The hyperfine ground state of a quantum dot with 158 nuclei

A spin 1/2, S₁, has H = Σ A S₁·I (model values, MHz) with 4 × ⁷¹Ga (I = 3/2, A = 50), 4 × ¹¹⁵In (I = 9/2, A = 40), 4 × ⁷¹Ga (I = 3/2, A = 30), 4 × ⁷⁵As (I = 3/2, A = 15), 6 × ²⁷Al (I = 5/2, A = 10), 12 × ⁷¹Ga (I = 3/2, A = 5), 24 × ¹¹⁵In (I = 9/2, A = 3) and 100 × ⁷¹Ga (I = 3/2, A = 2). Bound the lowest energy E₀.

Bounds are rounded outwards (lower ones down, upper ones up), term by term in the sums for δ and for the coupled state. Errors come from the printed bounds.

E₀ is at least the sum of the minima of H's parts, and for spins a ≤ b a dot product lies between −a(b+1) and ab. Nucleus by nucleus, E₀ ≥ −4×50×(1/2)×(3/2 + 1) − 4×40×(1/2)×(9/2 + 1) − 4×30×(1/2)×(3/2 + 1) − 4×15×(1/2)×(3/2 + 1) − 6×10×(1/2)×(5/2 + 1) − 12×5×(1/2)×(3/2 + 1) − 24×3×(1/2)×(9/2 + 1) − 100×2×(1/2)×(3/2 + 1) = −1543.

Call the groups' total spins S₂ to S₉. A star of bonds has no sign problem, so by Perron–Frobenius the ground state has each at its largest size, K = 4×3/2 = 6 for S₂, 4×9/2 = 18 for S₃, 4×3/2 = 6 for S₄, 4×3/2 = 6 for S₅, 6×5/2 = 15 for S₆, 12×3/2 = 18 for S₇, 24×9/2 = 108 for S₈ and 100×3/2 = 150 for S₉. Lieb–Mattis gives its total spin, S = |6 + 18 + 6 + 6 + 15 + 18 + 108 + 150 − 1/2| = 653/2. The collinear state gives E₀ ≤ −(1/2)×(50×6 + 40×18 + 30×6 + 15×6 + 10×15 + 5×18 + 3×108 + 2×150) = −1077, and group by group E₀ ≥ −50×(1/2)×(6 + 1) − 40×(1/2)×(18 + 1) − 30×(1/2)×(6 + 1) − 15×(1/2)×(6 + 1) − 10×(1/2)×(15 + 1) − 5×(1/2)×(18 + 1) − 3×(1/2)×(108 + 1) − 2×(1/2)×(150 + 1) = −1154.5.

Slice the couplings into nested layers, each with one coupling to a sum of spins S(…):
  10 S₁·S₂ ≥ −10×(1/2)×(6 + 1) = −35
  10 S₁·S(2,3) ≥ −10×(1/2)×(24 + 1) = −125
  15 S₁·S(2,3,4) ≥ −15×(1/2)×(30 + 1) = −232.5
  5 S₁·S(2,3,4,5) ≥ −5×(1/2)×(36 + 1) = −92.5
  5 S₁·S(2…6) ≥ −5×(1/2)×(51 + 1) = −130
  2 S₁·S(2…7) ≥ −2×(1/2)×(69 + 1) = −70
  S₁·S(2…8) ≥ −1×(1/2)×(177 + 1) = −89
  2 S₁·S(2…9) ≥ −2×(1/2)×(327 + 1) = −328
So E₀ ≥ −1102.

For spin 1/2 and A > 0 the ground state has every group up and the central spin down, mixed with single flip-flops. Its energy is −ΣAK/2 − δ, where the secular equation reads δ = Σ A²K/(2ΣAK + 2δ − A). Here 2ΣAK = 4308 and A²K = 50²×6 = 15000, 40²×18 = 28800, 30²×6 = 5400, 15²×6 = 1350, 10²×15 = 1500, 5²×18 = 450, 3²×108 = 972, 2²×150 = 600. The right side falls with δ, so upper and lower bounds alternate, starting from half the largest A:
  δ ≤ 25 gives δ ≥ 15000/4308 + 28800/4318 + 5400/4328 + 1350/4343 + 1500/4348 + 450/4353 + 972/4355 + 600/4356 ≥ 3.48 + 6.66 + 1.24 + 0.31 + 0.34 + 0.1 + 0.22 + 0.13 = 12.48
  δ ≥ 12.48 gives δ ≤ 15000/4282.96 + 28800/4292.96 + 5400/4302.96 + 1350/4317.96 + 1500/4322.96 + 450/4327.96 + 972/4329.96 + 600/4330.96 ≤ 3.51 + 6.71 + 1.26 + 0.32 + 0.35 + 0.11 + 0.23 + 0.14 = 12.63
  δ ≤ 12.63 gives δ ≥ 15000/4283.26 + 28800/4293.26 + 5400/4303.26 + 1350/4318.26 + 1500/4323.26 + 450/4328.26 + 972/4330.26 + 600/4331.26 ≥ 3.502 + 6.708 + 1.254 + 0.312 + 0.346 + 0.103 + 0.224 + 0.138 = 12.587
  δ ≥ 12.587 gives δ ≤ 15000/4283.174 + 28800/4293.174 + 5400/4303.174 + 1350/4318.174 + 1500/4323.174 + 450/4328.174 + 972/4330.174 + 600/4331.174 ≤ 3.503 + 6.709 + 1.255 + 0.313 + 0.347 + 0.104 + 0.225 + 0.139 = 12.595
So E₀ ≥ −(4308/4 + 12.595) = −1089.595, and E₀ ≤ −1089.587.

From above, couple spins of sizes a and b to c (a ⊗ b → c), step by step. In a coupled state Sᵢ acts as gᵢS(X) (projection theorem), with g = 1 at first. Joining X to Y adds the energy G times the product S(X)·S(Y), where G = Σ A gᵢgⱼ over the bonds between them:
  Align S(2…6) to 51: g = 2/17 for spin 6, 5/17 for spin 15 and 6/17 for spin 18.
  Align S(7,8,9) to 276: g = 3/46 for spin 18, 9/23 for spin 108 and 25/46 for spin 150.
  S₁ with S(2…6), 1/2 ⊗ 51 → 101/2: product (2600.75 − 0.75 − 2652)/2 = −26, G = 50×(2/17) + 40×(6/17) + 30×(2/17) + 15×(2/17) + 10×(5/17) = 480/17, energy −12480/17; g scales by (0.75 − 26)/2600.75 = −1/103 and 104/103.
  S(1…6) with S(7,8,9), 101/2 ⊗ 276 → 653/2: product (106928.75 − 2600.75 − 76452)/2 = 13938, G = 5×(−1/103)×(3/46) + 3×(−1/103)×(9/23) + 2×(−1/103)×(25/46) = −119/4738, energy < −350.0.
So E₀ ≤ −12480/17 − 350.0 < −1084.1, with S = 653/2.

Diagonalizing 9 states certifies −1089.5919 ≤ E₀ ≤ −1089.5918 MHz. Measured from the upper end, and relative to the 12.5918 that it gains below the collinear state, the errors are 3601% for nuclei, 515% for groups, 98.5% for layers, 0.025% for δ's lower bound on E₀ and 44% for the coupled state. At total Sᶻ = 653/2, ⟨Sᶻ⟩ ≈ −0.494 for S₁, 5.998 for S₂, 17.997 for S₃, 5.999 for S₄, 6.000 for S₅, 15.000 for S₆, 18.000 for S₇, 108.000 for S₈ and 150.000 for S₉.